Weighted clusters for the spin-1/2 Heisenberg model on the ruby lattice with the diameters of its hexagons, J = (1, 1, 1)

Spins 1/2 sit on the infinite ruby lattice with the diameters of its hexagons. Its 2D cell has six sites (A1 to A6), and A3(0,1) is A3 shifted by (0,1) cells. Each cell's 15 bonds form three symmetry classes:
class 1, J₁ = 1: A1–A4, A1–A5, A2–A3, A2–A6, A3–A6, A4–A5 (making triangles)
class 2, J₂ = 1: A1–A2, A1–A3(0,1), A2–A4(−1,0), A3–A5(−1,0), A4–A6(0,1), A5–A6 (making hexagons)
class 3, J₃ = 1: A1–A6(−1,1), A2–A5(−1,1), A3–A4(−1,−1) (diameters, making dimers)
H = Σ J Sᵢ·Sⱼ counts each bond once, with ħ = 1. Bound the ground-state energy per site, e.

Bounds are rounded outwards (lower ones down, upper ones up), and a tiny safety margin can shift even round values. Unless stated otherwise, gaps and percentages come from the printed numbers.

Let c₁, c₂, c₃ be the means of ⟨S·S⟩ over each class. Then e = c₁ + c₂ + 0.5 c₃. Adding angular momenta shows 2c₁ + 2c₂ + c₃ ≥ −7/4 on a five-arm star (A1, A2, A4, A5, A3(0,1), A6(−1,1)). Multiplying by 0.5 gives e ≥ −0.8750.

Any state bounds e from above. These repeat a unit along the given cell vectors, perhaps with commuting or disjoint gates on top, so that interval arithmetic can evaluate them on the infinite lattice.
optimized unit | repeated by | e ≤
18 unentangled spins | (1,1) (1,−2) | −0.5 + 10⁻⁶
18 spins with 45 commuting gates exp(−iθSᶻSᶻ), one a bond, in local axes | (1,1) (1,−2) | −0.6376
one 13-site and one 11-site cluster | (2,0) (0,2) | −0.6276
one 13-site and one 11-site cluster joined by three 4-site and four 3-site gates | (2,0) (0,2) | −0.6547

For Anderson's cluster bound, spread one cell's total couplings, 6 for c₁, 6 for c₂ and 3 for c₃, over the matching terms in a cluster, to make an operator W. Averaged over its symmetry copies, ⟨W⟩ = 6e in the ground state, so e ≥ λ/6 for its lowest eigenvalue λ. The weights can be tuned, and other terms added with weights that cancel over equivalent places, since neither changes that average. These are five of 38 clusters tried with tuned weights, each the best trade-off of bound and simplicity in its size range, except III, picked as a weaker contrast:
I, A1 with its five neighbours and two further sites: A1, A6(−1,1), A4, A5, A2, A3(0,1), A4(−1,0), A5(−1,1)
II, a class-1 bond with its seven neighbours and one further site: A1, A4, A5, A3(0,1), A6(0,1), A2(0,1), A2, A2(1,0), A3(1,1), A6(−1,1)
III, a square with six of its ten neighbours: A1, A2, A6, A5, A3, A4, A1(1,−1), A2(1,−1), A5(−1,1), A6(−1,1)
IV, a square with nine of its ten neighbours: A1, A2, A6, A5, A3, A3(1,0), A3(0,1), A4(−1,0), A4(0,−1), A1(1,−1), A5(−1,1), A2(1,−1), A6(−1,1)
V, a square with its ten neighbours and two further sites: A1, A2, A6, A5, A3, A4, A3(1,1), A4(−1,−1), A3(1,0), A3(0,1), A4(−1,0), A4(0,−1), A1(1,−1), A2(1,−1), A5(−1,1), A6(−1,1)

The table has certified lower bounds on e, with the number of free weights in brackets. The gap is from a row's best bound to the best trial state's energy, relative to that energy's magnitude, 0.6547.
cluster | sites | bonds by class | equal weights | tuned weights | added pair terms | added four-site terms | gap | seconds
I | 8 | 3+6+3 | −0.8751 | −0.7647 (4) | −0.7647 (7) | −0.7647 (24) | 17% | 0.2
II | 10 | 6+4+2 | −0.7849 | −0.7568 (4) | −0.7560 (12) | −0.7529 (46) | 15% | 0.9
III | 10 | 6+4+4 | −0.9457 | −0.8978 (2) | −0.8948 (3) | −0.8948 (4) | 37% | 0.3
IV | 13 | 4+12+6 | −0.8209 | −0.7504 (9) | −0.7383 (27) | not run | 13% | 3
V | 16 | 6+12+8 | −0.7984 | −0.7431 (6) | −0.7325 (19) | not run | 12% | 27
On V, tuned weights close 38% of the gap from −0.7984 and added pair terms 7.4%. The 8 sites of I beat the 10 of III by 0.1301.

Number the sites of V from 1 to 16. Each row's terms share its weight evenly.
for | terms | equal weight | mean in a ground state of that W | tuned weight
c₁ | 1–4, 2–3 | 2 | −0.194 | 2.6
c₁ | 1–6, 2–5, 3–5, 4–6 | 4 | −0.206 | 3.4
c₂ | 1–2, 3–4 | 1 | −0.337 | 3
c₂ | 1–10, 2–11, 3–12, 4–9 | 2 | −0.364 | 3
c₂ | 9–13, 10–15, 11–16, 12–14 | 2 | −0.451 | 0
c₂ | 13–14, 15–16 | 1 | −0.438 | 0
c₃ | 1–16, 2–15, 3–13, 4–14 | 1.5 | −0.302 | 2.9
c₃ | 5–8, 6–7 | 0.75 | −0.593 | 0.1
c₃ | 9–12, 10–11 | 0.75 | −0.371 | 0
Equal weights let c₃ be −0.593 on 5–8 but −0.302 on the equivalent 1–16. Tuning gives these two terms the weights 0.050 and 0.73, and both means become −0.378 in a mixture of the tuned W's lowest states. For total Sᶻ = 0, 1, 2, 3, 4, W's lowest levels are −4.4600, −4.4427, −4.3590, −4.2618, −4.1347, and no other sector goes below the least of them. With these rounded weights, interval Cholesky factorization proves W ≥ −4.4600, so e ≥ −0.7434. The table's −0.7431 comes from a separate certificate, with the weights tuned to seven decimals.

That optimum still tells apart operators that the lattice makes equivalent. Added terms equalize the sets (a), (b) and (c) in turn, each the best of up to four tried, using five of the 13 further free weights.
set | added terms | mean just before its turn | weight
(a) | S·S on 1–7, 2–8, 3–8, 4–7 | 0.086 | −1.16
(a) | S·S on 1–14, 2–13, 3–15, 4–16 | 0.108 | 0.53
(a) | S·S on 5–13, 5–15, 6–14, 6–16 | 0.132 | 0.63
(b) | S·S on 1–13, 2–14, 3–16, 4–15 | −0.102 | 0.66
(b) | S·S on 5–9, 5–10, 6–11, 6–12 | −0.154 | −0.29
(b) | S·S on 7–9, 7–10, 8–11, 8–12 | −0.168 | −0.37
(c) | S·S on 1–8, 2–7, 3–7, 4–8 | −0.103 | 0.51
(c) | S·S on 9–16, 10–14, 11–13, 12–15 | −0.172 | −0.51
The nine earlier weights are now 2.76, 3.24, 3.23, 3.06, −0.22, −0.07, 3.2, −0.06, −0.14. With this rounding, W ≥ −4.4038, so e ≥ −0.7340, a gain of 0.0094. With unrounded weights, the three steps bring 37%, 27% and 36% of the gain. The table's −0.7325 comes from a separate certificate, with all 19 free weights tuned to seven decimals.

The best lower bound is the table's entry for V with added pair terms, whose certificate isn't printed. So −0.7325 ≤ e ≤ −0.6547, which is 0.1547 to 0.2325 below the unentangled state's −0.5. Diagonalizing 18 sites with periods (1,1) (1,−2) gives an uncertified −0.7297.
uncertified mean | optimum of cluster V | best trial state | difference × coefficient in e
c₁ | −0.1659 | −0.1205 | 0.0454
c₂ | −0.3778 | −0.3581 | 0.0197
c₃ | −0.3775 | −0.3524 | 0.0126
The last column adds up to 0.0777, which differs from cluster V's gap of 0.0778 owing to rounding.

Retuning cluster IV, without added terms, at other values of J₃ gives these bounds, beside its uncertified means:
J₃ | e ≥ | c₁ | c₂ | c₃
0.25 | −0.6350 | −0.20 | −0.41 | −0.24
0.5 | −0.6677 | −0.19 | −0.40 | −0.28
0.75 | −0.7061 | −0.19 | −0.39 | −0.33
1.25 | −0.8006 | −0.18 | −0.36 | −0.42
1.5 | −0.8565 | −0.17 | −0.33 | −0.47
2 | −0.9834 | −0.16 | −0.28 | −0.54
Used as a trial state at another J₃, the original ground state has energy e + (0.5 c₃)(J₃ − 1), which can't be below that row's bound. Since e ≤ −0.6547, J₃ = 2 gives c₃ ≥ (−0.9834 + 0.6547)/0.5 ≥ −0.658 and J₃ = 0.25 gives c₃ ≤ (−0.6350 + 0.6547)/(−0.375) ≤ −0.052.